The vorticity at which a superconducting ring nucleates in a non-uniform field

The linearized Ginzburg–Landau operator H = (−i∇ − A)² acts on the continuum ring 1/2 < r < 1, with ∂ψ/∂r = 0 at r = 1/2 and ∂ψ/∂r = 0 at r = 1. The field is B = 6 − 4r², in the hole too, plus a line of 2/3 flux quanta at the centre, so A_φ = (2/3)/r + 3r − r³. Which angular factor e^(imφ) has the lowest level E, and what is E?

Bounds are rounded outwards (lower ones down, upper ones up). Gaps come from the printed numbers.

The enclosed flux is Φ = 2/3 + 3r² − r⁴ quanta, and sector m has the potential (m − Φ)²/r². Since 65/48 ≤ Φ ≤ 8/3, any m < 1 or m > 3 has a higher potential everywhere than the nearer of those two, and can't be lowest. Put r = 1/2 + ½x and call the radial function f(x). For f > 0 obeying the boundary conditions, a sector's lowest level lies within the range of Hf/f (Barta). When its numerator and denominator are expanded in x^j(1 − x)^(n − j), with n the larger degree, Hf/f is a weighted mean of the ratios of their coefficients. Numerical solutions suggest separating the sectors at 1.3.

m = 2: Hf = [−(2304 + 4608x + 2304x²)f″ − (2304 + 2304x)f′ + (961 − 3720x + 2484x² + 2904x³ − 930x⁴ − 792x⁵ + 36x⁶ + 72x⁷ + 9x⁸)f]/(576 + 1152x + 576x²), with f′(1) = 0 and f′(0) = 0.
  f = 4 + x² − 2x³ + x⁴, f′ = 2x − 6x² + 4x³,
  Hf/f = (−764 − 1056x + 43153x² − 17066x³ − 29699x⁴ − 8952x⁵ − 4110x⁶ + 4260x⁷ + 726x⁸ − 792x⁹ − 99x¹⁰ + 54x¹¹ + 9x¹²)/(2304 + 4608x + 2880x² − 1152x⁴ + 576x⁶).
The ratios are −764/2304 ≈ −0.33, −10224/32256 ≈ −0.32, −18887/205632 ≈ −0.09, 188304/789120 ≈ 0.24, 1206172/2029248 ≈ 0.59, 3363872/3681792 ≈ 0.91, 5536432/4830912 ≈ 1.15, 5759744/4618368 ≈ 1.25, 3753280/3193920 ≈ 1.18, 1388544/1559808 ≈ 0.89, 182272/511488 ≈ 0.36, −46080/101376 ≈ −0.45, −14336/9216 ≈ −1.56, all below 1.3.

m = 1: Hf = [−(2304 + 4608x + 2304x²)f″ − (2304 + 2304x)f′ + (289 + 2040x + 4212x² + 1752x³ − 1218x⁴ − 792x⁵ + 36x⁶ + 72x⁷ + 9x⁸)f]/(576 + 1152x + 576x²).
  f = 18 − 3x² + 2x³, f′ = −6x + 6x²,
  Hf/f = (19026 + 50544x + 33477x² − 15478x³ − 30480x⁴ − 11088x⁵ + 7806x⁶ + 1236x⁷ − 1530x⁸ − 144x⁹ + 117x¹⁰ + 18x¹¹)/(10368 + 20736x + 8640x² − 2304x³ + 576x⁴ + 1152x⁵).
The ratios are 19026/10368 ≈ 1.84, 259830/134784 ≈ 1.93, 1585347/786240 ≈ 2.02, 5699585/2719296 ≈ 2.10, 13394728/6202944 ≈ 2.16, 21558488/9811008 ≈ 2.20, 24179632/10994112 ≈ 2.20, 18834608/8740800 ≈ 2.15, 9942784/4838976 ≈ 2.05, 3367040/1779264 ≈ 1.89, 651520/391680 ≈ 1.66, 53504/39168 ≈ 1.37, all above 1.3.

m = 3: Hf = [−(2304 + 4608x + 2304x²)f″ − (2304 + 2304x)f′ + (6241 − 9480x + 756x² + 4056x³ − 642x⁴ − 792x⁵ + 36x⁶ + 72x⁷ + 9x⁸)f]/(576 + 1152x + 576x²).
  f = 5 + 5x² − 8x³ + 6x⁴ − 2x⁵, f′ = 10x − 24x² + 24x³ − 10x⁴,
  Hf/f = (8165 − 5928x + 99497x² − 206072x³ + 100032x⁴ + 56110x⁵ − 11982x⁶ + 24360x⁷ − 5403x⁸ − 3396x⁹ + 1269x¹⁰ + 288x¹¹ − 90x¹² − 18x¹³)/(2880 + 5760x + 5760x² + 1152x³ − 2880x⁴ + 1152x⁵ + 1152x⁶ − 1152x⁷).
The ratios are 8165/2880 ≈ 2.84, 100217/43200 ≈ 2.32, 665231/299520 ≈ 2.22, 2832337/1268352 ≈ 2.23, 8045462/3651840 ≈ 2.20, 15674158/7535232 ≈ 2.08, 21459584/11449728 ≈ 1.87, 21140416/12964608 ≈ 1.63, 15486176/10938816 ≈ 1.42, 8909856/6793920 ≈ 1.31, 4265728/3019392 ≈ 1.41, 1660416/908928 ≈ 1.83, 443904/165888 ≈ 2.68, 56832/13824 ≈ 4.11, all above 1.3.

So the ground state has m = 2. Polynomials fitted to flatten Hf/f about the numerical energies, checked exactly, for it and for m = 1, which lies about 1.66 higher:
degree | E ≥ | E ≤ | m = 1 level ≥ | ≤ | E's gap/splitting | seconds
3 | −0.2 | 1.3 | 1.59 | 2.12 | 0.90 | 0.01
4 | 0.03 | 0.57 | 1.929 | 1.957 | 0.33 | 0.02
6 | 0.271 | 0.298 | 1.94257 | 1.94318 | 0.016 | 0.02
8 | 0.2831 | 0.2847 | 1.942864 | 1.942916 | 9.6e-4 | 0.03
11 | 0.283867 | 0.283882 | 1.94289029 | 1.94289048 | 9.0e-6 | 0.05

The candidate sectors' lowest levels are about 1.943 (m = 1), 0.284 (m = 2) and 2.173 (m = 3). The commutator bound H ≥ B would claim 2, which is false here: it omits a boundary term.

The lowest sector as B is scaled, with the flux line fixed:
factor | m | lower | upper
0.3 | 1 | 0.0302 | 0.0303
0.55 | 1 | 0.3416 | 0.3417
0.85 | 2 | 0.3060 | 0.3061
1 | 2 | 0.2838 | 0.2839
1.1 | 2 | 0.3506 | 0.3507
So E is lower at factor 0.85 than at 0.55, although the field is stronger.